NH₂⁸⁺ as a right-angled triangle: a two-sided bound from Temple's inequality, with the next level bounded by Sturmians

An electron moves around these fixed nuclei, with positions (x, y, z) in bohr:
  1: charge 7 at (−0.001, −0.001, 0)
  2: charge 1 at (0.279, −0.001, 0)
  3: charge 1 at (−0.001, 0.391, 0)
E is the ground-state energy. In atomic units, without the constant repulsion between the nuclei, H = −∇²/2 + V, where V is the sum over the nuclei of −(charge)/(distance from the nucleus). Write Δ for ∇².
A variational calculation with many Gaussians gives E ≈ −30.481 (computed). It guides the search, but the proof does not rely on it. The task is to bound E from both sides, without a basis set. Proved bounds are rounded outwards at each step, and the window comes from the printed bounds.

Let E₁ be the next level among states that are even in z, as the lowest one is. On these states (H − E)(H − E₁) ≥ 0, as no level lies between. For a trial state with mean ⟨H⟩ < E₁ and variance σ² = ⟨H²⟩ − ⟨H⟩², that gives
  ⟨H⟩ − σ²/(E₁ − ⟨H⟩) ≤ E ≤ ⟨H⟩ (Temple's inequality).
E₁ may be replaced by a proved lower bound that is still above ⟨H⟩, but not by a variational estimate, which is too high. So first bound E₁ from below.

Let T = (k² − ∇²)/2. By the Birman–Schwinger principle, H has as many levels below −k²/2 as −kT⁻¹V has eigenvalues above k. For one nucleus of charge Z, that operator's eigenvalues are Z/n, and its eigenfunctions are the Sturmians of shell n, which are hydrogen-like orbitals that all have the exponent k. Keep the shells n ≤ N on each nucleus, and raise its other eigenvalues to Z/(N + 1). In the inner product ⟨f|T|g⟩, that gives
  −kT⁻¹V ≤ C + F,
where the number C is the sum of Z/(N + 1) over the nuclei, and F is the sum of Z(1/n − 1/(N + 1)) times the projection on each shell that is kept. F has finite rank, so its eigenvalues are those of a small matrix of the Sturmians' overlaps. These are polynomials times exponentials, such as (1 + kR) exp(−kR) for two 1s Sturmians a distance R apart. If C plus F's second largest eigenvalue on these states is at most k, then E₁ ≥ −k²/2. Each step tries one more shell on each group of nuclei, up to N = 3, and keeps the best if it gains enough. Here are the smallest such k, rounded up, as shells are added, where N is listed for the groups of nuclei {1}, {2} and {3}:
  N | size of the matrix | C | k | F's two largest eigenvalues | −k²/2, rounded down
  1, 1, 1 | 3 | 4.500 | 4.9 | 3.803, 0.398 | −12.1
One more step, not shown, raises the bound by less than 5% of its distance from the computed E, so it is not kept. At k = 4.9, the condition was verified in interval arithmetic, which proves E₁ ≥ −12.1.

Terms that are alike share a coefficient, and are written as sums:
  Σ is over all the nuclei
  Σ_A is over nucleus 1
  Σ_C is over nucleus 3
  Σ_K is over the pair (1, 2), 0.28 apart
  Σ_L is over the pair (1, 3), 0.39 apart
Inside a sum, a is the electron's distance from the first nucleus and b from the second. So |∇a| = 1 and Δa = 2/a, and c = ∇a·∇b is the cosine of the angle between the directions to the two nuclei. Also r² = x² + y² + z².

Now take ψ = P, with P a combination of Slater-like functions, so that Hψ = VP − ΔP/2. The variance is the mean square of Hψ/ψ − ⟨H⟩, the deviation of the local energy. The tables of regions show where that is large, but do not steer the search. Each round scans a fixed list of functions, with exponents and constants sized from the variational calculation, skipping any that are nearly combinations of those in use. Of the candidates that do not raise ⟨H⟩ too far, it keeps the one that gives the least σ². The others shown are sampled afterwards, favouring a low σ² or ⟨H⟩ but leaving out near-ties with the one kept. These rounds are only computed, and the last state is then treated rigorously.

Using the computed E, draw an exponent at random near 0.9√(−2E), and round it. Start with equal orbitals on all the nuclei, P = Σ(exp(−7.4a)).
Then ⟨H⟩ ≈ −20.9 and σ² ≈ 1000. Temple's correction is about 1000/8.8 ≈ 110.

Round 1. The variance comes from these regions:
  region | probability | share of σ² | mean deviation there
  within 0.1 of nucleus 1 | 6% | 5% | −28
  within 0.1 of nucleus 2 | 6% | 38% | 50
  within 0.1 of nucleus 3 | 4% | 44% | 70
  in between | 69% | 12% | −5
  over 0.3 from every nucleus | 15% | 1% | −8
Some of the candidates have these Laplacians:
  f = Σ_L(ab exp(−5a − 5b)), Δf = Σ_L((2a/b + 2b/a − 10a(2 + c) − 10b(2 + c) + 2c + 50ab(1 + c)) exp(−5a − 5b)).
  f = exp(−10√(0.03 + r²)), Δf = (100r²/(0.03 + r²) + 10r²/((0.03 + r²)√(0.03 + r²)) − 30/√(0.03 + r²)) exp(−10√(0.03 + r²)).
  f = Σ_A(exp(−7.4a)), Δf = Σ_A((54.76 − 14.8/a) exp(−7.4a)).
  f = Σ_K(exp(−5.92a − 1.48b)), Δf = Σ_K((−11.84/a − 2.96/b + 2.1904(17 + 8c)) exp(−5.92a − 1.48b)).
  f = Σ_A(a exp(−10a)), Δf = Σ_A((2/a − 40 + 100a) exp(−10a)).
  f = Σ_C(exp(−7.4a)/(0.5 + a)), Δf = Σ_C((−14.8/(a(0.5 + a)) + 54.76/(0.5 + a) − 2/(a(0.5 + a)²) + 14.8/(0.5 + a)² + 2/(0.5 + a)³) exp(−7.4a)).
With the coefficients that minimize σ² for each of the 90 candidates, the results include:
  function | its coefficient | ⟨H⟩ | σ²
  Σ_L(ab exp(−5a − 5b)) | 120 | −21.95 | 346
  exp(−10√(0.03 + r²)) | 12 | −28.78 | 476
  Σ_A(exp(−7.4a)) | 37 | −30.42 | 8.30
  Σ_K(exp(−5.92a − 1.48b)) | 700 | −29.83 | 57.0
  Σ_A(a exp(−10a)) | 6.7 | −23.88 | 830
  Σ_C(exp(−7.4a)/(0.5 + a)) | −0.36 | −23.84 | 685
Keep Σ_A(exp(−7.4a)). Rounded, P = Σ(exp(−7.4a)) + 40 Σ_A(exp(−7.4a)).
Then ⟨H⟩ ≈ −30.41 and σ² ≈ 8.3. Temple's correction is about 8.3/18 ≈ 0.46.

Round 2. The variance comes from these regions:
  region | probability | share of σ² | mean deviation there
  within 0.1 of nucleus 1 | 18% | 67% | 3
  within 0.1 of nucleus 2 | 1% | 3% | −4.1
  within 0.1 of nucleus 3 | under 0.5% | 6% | 6
  in between | 68% | 23% | −0.8
  over 0.3 from every nucleus | 13% | 1% | 0.2
Some of the candidates have these Laplacians:
  f = Σ_K(exp(−7.4b)/(0.2 + a)), Δf = Σ_K((−14.8/(b(0.2 + a)) + 54.76/(0.2 + a) − 2/(a(0.2 + a)²) + 14.8c/(0.2 + a)² + 2/(0.2 + a)³) exp(−7.4b)).
  f = Σ_C(exp(−7.4a)/(0.2 + a)), Δf = Σ_C((−14.8/(a(0.2 + a)) + 54.76/(0.2 + a) − 2/(a(0.2 + a)²) + 14.8/(0.2 + a)² + 2/(0.2 + a)³) exp(−7.4a)).
  f = Σ_K((a − b) exp(−7.4a)), Δf = Σ_K((2/a − 14.8(a − b)/a − 2/b + 14.8(c − 1) + 54.76(a − b)) exp(−7.4a)).
  f = Σ_K(exp(−7.4a)/(0.2 + b)), Δf = Σ_K((−14.8/(a(0.2 + b)) + 54.76/(0.2 + b) − 2/(b(0.2 + b)²) + 14.8c/(0.2 + b)² + 2/(0.2 + b)³) exp(−7.4a)).
  f = Σ_A(a exp(−7.4a)), Δf = Σ_A((2/a − 29.6 + 54.76a) exp(−7.4a)).
With the coefficients that minimize σ² for each of the 89 candidates, the results include:
  function | its coefficient | ⟨H⟩ | σ²
  Σ_K(exp(−7.4b)/(0.2 + a)) | 0.65 | −30.423 | 7.57
  Σ_C(exp(−7.4a)/(0.2 + a)) | −0.10 | −30.430 | 7.35
  Σ_K((a − b) exp(−7.4a)) | 21 | −30.461 | 1.20
  Σ_K(exp(−5.92a − 1.48b)) | 27 | −30.458 | 1.02
  Σ_K(exp(−7.4a)/(0.2 + b)) | 0.87 | −30.421 | 8.02
  Σ_A(a exp(−7.4a)) | 17 | −30.418 | 2.49
Keep Σ_K(exp(−5.92a − 1.48b)). Rounded, P = Σ(exp(−7.4a)) + 60 Σ_A(exp(−7.4a)) + 27 Σ_K(exp(−5.92a − 1.48b)).
Then ⟨H⟩ ≈ −30.459 and σ² ≈ 1.0. Temple's correction is about 1.0/18 ≈ 0.056.
One more round finds a smaller σ², but it is below the search's preset floor on σ², so that state is not kept, and the search stops.

For the last state kept, integration with interval arithmetic on boxes, with separate bounds at the nuclei and far away, gives −30.4628 ≤ ⟨H⟩ ≤ −30.4542 and σ² ≤ 1.04. Temple's correction is at most 1.04/18.3 ≤ 0.0569, which proves −30.5197 ≤ E ≤ −30.4542, a window of 0.066.